A characteristic polynomial for hard-core bosons on a square pyramid

The bonds ⟨ij⟩ are 1–2, 1–4, 1–5, 2–3, 2–5, 3–4, 3–5, 4–5. N bosons, at most one to a site, have H = Σ [V nᵢnⱼ − t(bᵢ†bⱼ + bⱼ†bᵢ)]. Enclose the lowest eigenvalue E₀ for
  (a) N = 3; t = 2; V = 1
  (b) N = 3; t = 1; V = 8
  (c) N = 3; t = 2; V = −2 on 1–2, 1–4, 2–3, 3–4 and 3 elsewhere
  (d) N = 3; t = 2 on 1–2, 1–4, 2–3, 3–4 and 1 elsewhere; V = 3 on 1–2, 1–4, 2–3, 3–4 and 1 elsewhere

Bounds are rounded outwards (lower ones down, upper ones up). Percentages come from the rounded numbers as printed.

(a) No off-diagonal element is positive, so by Perron–Frobenius some ground state is nonnegative and has every symmetry. Up to the site permutations (1 2 3 4) and (1 3), the amplitudes (with their weights) are ψ₁ on 11100 (4), ψ₂ on 11001 (4), ψ₃ on 10101 (2). The weight w counts the configurations that share an amplitude. H is symmetric for the squared norm Σ wψ², and ⟨H⟩ = Σ wψ(Hψ)/Σ wψ². On the amplitudes, H acts as
  (Hψ)₁ = −2ψ₁ − 4ψ₂ − 2ψ₃
  (Hψ)₂ = −4ψ₁ + 3ψ₂ − 4ψ₃
  (Hψ)₃ = −4ψ₁ − 8ψ₂ + 2ψ₃
The sums of the principal minors, size by size, are −2 + 3 + 2 = 3; −22 − 12 − 26 = −60; −132. So q(x) = det(x − H) = x³ − 3x² − 60x + 132.

Expand about a whole number just below the spectrum: q(−8 + u) = u³ − 27u² + 180u − 92. The roots u are real because H is Hermitian, and positive because the signs alternate. With cₖ the coefficient of uᵏ, Σ 1/u = −c₁/c₀ and Σ 1/u² = (c₁² − 2c₀c₂)/c₀², and each sum exceeds the term of the lowest root. Σ 1/u = 45/23 gives E₀ ≥ −7.4889 (Newton's step), and Σ 1/u² = (180² − 2·92·27)/92² gives E₀ ≥ −8 + 92/√27432 ≥ −7.4446. The quotient of the sums is a weighted mean of the roots, so E₀ ≤ −8 + 180·92/27432 ≤ −7.3963. The trial state ψ = (6, 5, 7) has Hψ = (−46, −37, −50) and ⟨H⟩ = (−1104 − 740 − 700)/(144 + 100 + 98) = −424/57 ≤ −7.4385.

Hence −7.4446 ≤ E₀ ≤ −7.4385, a gap of 0.065% of the trial energy's depth below the best unsymmetrized configuration (at 2). Numerically (uncertified) E₀ ≈ −7.44337, so the upper bound has 80% of the slack.

(b) Now
  (Hψ)₁ = 14ψ₁ − 2ψ₂ − ψ₃
  (Hψ)₂ = −2ψ₁ + 24ψ₂ − 2ψ₃
  (Hψ)₃ = −2ψ₁ − 4ψ₂ + 16ψ₃
The minors add to 14 + 24 + 16 = 54; 332 + 222 + 376 = 930; 5136. So q(x) = x³ − 54x² + 930x − 5136.

Now q(12 + u) = u³ − 18u² + 66u − 24. Σ 1/u = 11/4 gives E₀ ≥ 12.3636, and Σ 1/u² = (66² − 2·24·18)/24² gives E₀ ≥ 12 + 24/√3492 ≥ 12.4061. Their quotient gives E₀ ≤ 12 + 66·24/3492 ≤ 12.4537. The trial state ψ = (9, 3, 8) has Hψ = (112, 38, 98) and ⟨H⟩ = (4032 + 456 + 1568)/(324 + 36 + 128) = 757/61 ≤ 12.4099.

Hence 12.4061 ≤ E₀ ≤ 12.4099, a gap of 0.11% of the trial energy's depth below the best unsymmetrized configuration (at 16). Numerically E₀ ≈ 12.40801, so the lower bound has 50% of the slack.

(c) Now
  (Hψ)₁ = −8ψ₁ − 4ψ₂ − 2ψ₃
  (Hψ)₂ = −4ψ₁ + 4ψ₂ − 4ψ₃
  (Hψ)₃ = −4ψ₁ − 8ψ₂ + 6ψ₃
The minors add to −8 + 4 + 6 = 2; −48 − 56 − 8 = −112; −192. So q(x) = x³ − 2x² − 112x + 192.

Now q(−11 + u) = u³ − 35u² + 295u − 149. Σ 1/u = 295/149 gives E₀ ≥ −10.4950, and Σ 1/u² = (295² − 2·149·35)/149² gives E₀ ≥ −11 + 149/√76595 ≥ −10.4617. Their quotient gives E₀ ≤ −11 + 295·149/76595 ≤ −10.4261. The trial state ψ = (5, 2, 2) has Hψ = (−52, −20, −24) and ⟨H⟩ = (−1040 − 160 − 96)/(100 + 16 + 8) = −324/31 ≤ −10.4516.

Hence −10.4617 ≤ E₀ ≤ −10.4516, a gap of 0.16% of the trial energy's depth below the best unsymmetrized configuration (at −4). Numerically E₀ ≈ −10.4610, so the upper bound has 93% of the slack.

(d) Now
  (Hψ)₁ = 2ψ₁ − 2ψ₂ − ψ₃
  (Hψ)₂ = −2ψ₁ + 5ψ₂ − 4ψ₃
  (Hψ)₃ = −2ψ₁ − 8ψ₂ + 2ψ₃
The minors add to 2 + 5 + 2 = 9; 6 + 2 − 22 = −14; −94. So q(x) = x³ − 9x² − 14x + 94.

Now q(−4 + u) = u³ − 21u² + 106u − 58. Σ 1/u = 53/29 gives E₀ ≥ −3.4529, and Σ 1/u² = (106² − 2·58·21)/58² gives E₀ ≥ −4 + 58/√8800 ≥ −3.3818. Their quotient gives E₀ ≤ −4 + 106·58/8800 ≤ −3.3013. The trial state ψ = (2, 3, 5) has Hψ = (−7, −9, −18) and ⟨H⟩ = (−56 − 108 − 180)/(16 + 36 + 50) = −172/51 ≤ −3.3725.

Hence −3.3818 ≤ E₀ ≤ −3.3725, a gap of 0.17% of the trial energy's depth below the best unsymmetrized configuration (at 2). Numerically E₀ ≈ −3.37859, so the upper bound has 65% of the slack.